An electron and a repulsive charge in a hard sphere with an electric field

In atomic units and without spin, H = ½p² + 1/r + z in the continuum ball r < 2, with ψ = 0 at its wall. Enclose E, the lowest level with L_z = 0. Levels are counted within that sector.

Bounds are rounded outwards (lower ones and floors down, upper ones up). Gaps come from the printed numbers.

Split off U = z, which is at least −2 in the ball. The rest separates, and local energies bound its first levels:
level | orbital | at least | with U = −2
1 | 1s | 2.363 | 0.363
2 | 2p | 3.430 | 1.430
3 | 3d | 4.961 | 2.961
4 | 2s | 6.433 | 4.433

Try f = (2 − r)Y(0, 0), where Y(ℓ, m) are normalized spherical harmonics with Condon–Shortley signs.
  zY(0, 0) = r[(√3/3)Y(1, 0)], and ⟨r⟩ = 1.
With ⟨½p²⟩ = 5/4 and ⟨1/r⟩ = 5/4, E ≤ 1.25 + 1.25 ≤ 2.500, and the variance is 2.256. Temple's bound E ≥ ⟨H⟩ − variance/(ρ − ⟨H⟩) needs a floor ρ under level 2 but above ⟨H⟩, and 1.430 is too low.

To raise it, replace U by sU − 2(1 − s), so that every level rises with s. A floor ρ for one level then stays valid at larger s. There, each negative root of (H − ρ)v = μ(H − ρ)²v in a basis gives a floor ρ + 1/μ for one of the levels below (Lehmann). With 105 polynomials, and each s chosen beforehand from their Ritz values:
s | floor used | new floors, from level 1 | seconds, given the matrices
0.7 | 4.433 for level 4 | 1.580, 2.863, 4.368 | 0.005
1 | 4.368 for level 3 | 2.014, 3.474 | 0.005
With ρ = 3.474 as the floor for level 2, the single function f gives E ≥ 2.5000 − 2.256/0.974 ≥ 0.1. Three orthogonal functions, each normalized, do better:
function | row of H | row of H² | coefficient
(2 − r)Y(0, 0) | 2.5000, −0.6614, 0.6172 | 8.506, −9.670, 3.510 | 5
(2 − r)(r − 1)Y(0, 0) | −0.6614, 7.0000, 0.4082 | −9.670, 73.069, 3.980 | 1
r(2 − r)Y(1, 0) | 0.6172, 0.4082, 3.5000 | 3.510, 3.980, 15.000 | −2
That mixture has ⟨H⟩ ≈ 62.9092/30 ≈ 2.0970, ⟨H²⟩ ≈ 162.899/30 ≈ 5.430 and variance 1.03, so 1.34 ≤ E ≤ 2.10.

Lehmann's lower bound is Temple's for the best mixture. Here it and Ritz's upper bound use polynomials in r, x, y and z that vanish at the wall, and Δ ≈ 1.46 is the distance to level 2.
degree | functions | Lehmann from 3.474 | Ritz | gap/Δ | seconds, given the matrices
1 | 1 | 0.1 | 2.6 | 1.7 | 0.004
2 | 3 | 1.39 | 2.09 | 0.48 | 0.005
3 | 6 | 1.968 | 2.033 | 0.045 | 0.005
4 | 10 | 2.0118 | 2.0153 | 0.0024 | 0.005
5 | 15 | 2.01408 | 2.01462 | 3.7e-4 | 0.006
7 | 28 | 2.0145541 | 2.0145559 | 1.2e-6 | 0.004
9 | 45 | 2.0145557959 | 2.0145557998 | 2.7e-9 | 0.005
The first floor, 1.430, is below E itself.

The best function has ⟨z⟩ ≈ −0.617 (f has 0), and its largest weights are 0.7725 on Y(0, 0), 0.2158 on Y(1, 0), 0.0114 on Y(2, 0), 2.4e-4 on Y(3, 0) and 2.5e-6 on Y(4, 0) (uncertified).

Scaling the applied field:
factor | steps in s | level 2's floor before | after | lower | upper
0.1 | 1 | 3.230 | 3.431 | 2.35964 | 2.35965
0.3 | 1 | 2.830 | 3.438 | 2.32776 | 2.32777
0.7 | 1 | 2.030 | 3.463 | 2.18075 | 2.18076
1 | 2 | 1.430 | 3.474 | 2.01455 | 2.01456
1.3 | 2 | 0.830 | 3.464 | 1.81420 | 1.81421